How much charge puts LiH³⁺'s 4fφ level at −0.5?

An electron in ℝ³ has H = −½Δ − λ(3/r_A + 1/r_B) in atomic units, with A and B fixed 4 apart. 4fφ is the lowest level with axial angular momentum 3. We enclose the coupling λ at which its energy is −0.5.

Bounds are rounded outwards (lower ones down, upper ones up), and the denominator ⟨P·WP⟩ is rounded down. Gaps come from the printed bounds.

Put ξ = (r_A+r_B)/4, η = (r_B−r_A)/4 and ψ = (x+iy)³e^(−2ξ)P(ξ,η), with AB along z. Times 2r_Ar_B, the equation becomes LP = λWP, with W = 16ξ + 8η ≥ 8 and
LP = −(ξ²−1)(P_ξξ − 4P_ξ) − 8ξ(P_ξ − 2P) − (1−η²)(P_ηη − 4P) + 8ηP_η.
L is symmetric for the weight [(ξ²−1)(1−η²)]³e^(−4ξ), under which ξ and η are independent, with ⟨ξ⟩ = 2141/940, ⟨ξ²⟩ = 2611/470, ⟨ξ³⟩ = 27311/1880, ⟨ξ⁴⟩ = 153161/3760, ⟨η²⟩ = 1/9, ⟨η⁴⟩ = 1/33, ⟨η⁶⟩ = 5/429, ⟨η⁸⟩ = 7/1287 and ⟨η¹⁰⟩ = 7/2431.

λ is the lowest eigenvalue of this problem, and Temple's bound needs a floor ρ under the second. The values of 1/λ are the eigenvalues of the attraction relative to −½Δ + 0.5. For one charge Z they are Z times 1/4 (once), 1/5, 1/6, …, from hydrogen's levels at m = 3. By Weyl's inequality, the sum's second is at most A's second plus B's first. So 1/λ₂ ≤ (3)(1/5) + (1)(1/4), and ρ = 20/17 will do. Adding the two top ones already gives λ ≥ 1.

L acts as
L(1) = 4 + 16ξ − 4η²,
L(η) = 12η + 16ξη − 4η³,
L(η²) = −2 + 22η² + 16ξη² − 4η⁴,
L(ξ) = −4 − 4ξ + 20ξ² − 4ξη²,
L(ξη³) = −6ξη − 4η³ + 26ξη³ + 20ξ²η³ − 4ξη⁵,
so P = 11 + ξ + 14η + 9η² + 2ξη³ has LP = 22 + 172ξ + 168η + 20ξ² + 212ξη + 154η² + 140ξη² − 64η³ + 52ξη³ − 36η⁴ + 40ξ²η³ − 8ξη⁵ and WP = 176ξ + 88η + 16ξ² + 232ξη + 112η² + 144ξη² + 72η³ + 32ξ²η³ + 16ξη⁴.
Then ⟨P·LP⟩/⟨P·WP⟩ ≈ 9646.395/9050.605, the mean, is between 1.06582 and 1.06583, so λ ≤ 1.06583. The residual f = LP − 1.07WP is
22 − 16.32ξ + 73.84η + 2.88ξ² − 36.24ξη + 34.16η² − 14.08ξη² − 141.04η³ + 52ξη³ − 36η⁴ + 5.76ξ²η³ − 17.12ξη⁴ − 8ξη⁵.
Averaged over η, f² is about 823.23 − 1146.9ξ + 562.35ξ² − 112.17ξ³ + 8.6811ξ⁴, and its exact coefficients give ⟨f²⟩ ≤ 59.1. The variance is at most ⟨f²/W⟩/⟨P·WP⟩, and W ≥ 8 puts that under 59.1/(8×9050.605) ≤ 0.000817. Temple's bound, mean − variance/(ρ − mean), is λ ≥ 1.06582 − 0.000817/(20/17 − 1.06583) ≥ 1.0584.

Goerisch's device recovers what W ≥ 8 wastes: for any polynomial w, ⟨f²/W⟩ ≤ 2⟨fw⟩ − ⟨Ww²⟩ + ⟨(f−Ww)²⟩/8. From 7.39 at w = 0, the best w of degrees (0,1) in ξ and η gives 5.52 (λ ≥ 1.06030), (1,2) gives 3.05 (λ ≥ 1.06277), (1,4) gives 1.95 (λ ≥ 1.06387), (2,6) gives 1.44 (λ ≥ 1.06438) and (4,8) gives 1.36 (λ ≥ 1.06446).

At w = 0, dropping any term but the 11 from 11 + ξ + 14η + 9η² + 2ξη³ leaves [0.70, 1.10] without 14η, [0.96, 1.08] without 9η², [1.045, 1.067] without ξ and [1.049, 1.067] without 2ξη³.

Lehmann's method maximizes Temple's bound over all P of given degrees in ξ and η, still with ρ = 20/17. The small w has the same degrees as P, and the large w, which the gap refers to, one more in ξ and two more in η. Each row raises whichever degree turns out to help more.
degrees | λ ≥ (small w) | λ ≥ (large w) | λ ≤ | gap/λ | time
(0,0) | 0.684 | 0.992 | 1.098 | 9.9% | 2 ms
(0,1) | 1.003 | 1.049 | 1.071 | 2.1% | 3 ms
(0,2) | 1.0479 | 1.0610 | 1.0668 | 0.54% | 4 ms
(1,2) | 1.0601 | 1.0637 | 1.0659 | 0.21% | 10 ms
(1,3) | 1.06453 | 1.06520 | 1.06552 | 0.030% | 40 ms
(2,3) | 1.06496 | 1.06533 | 1.06550 | 0.016% | 40 ms
(2,4) | 1.065415 | 1.065462 | 1.065486 | 0.0023% | 90 ms
(3,4) | 1.0654548 | 1.0654755 | 1.0654841 | 0.00081% | 0.1 s
(3,5) | 1.0654771 | 1.0654812 | 1.0654837 | 0.00023% | 0.3 s

By scaling, charges 3 and 1 at the distance 4λ have the energy (−0.5)/λ². By the virial theorem, distance times energy falls as they part, so LiH³⁺ at 4 has 4fφ above (−0.5)/1.065481 ≥ −0.4693.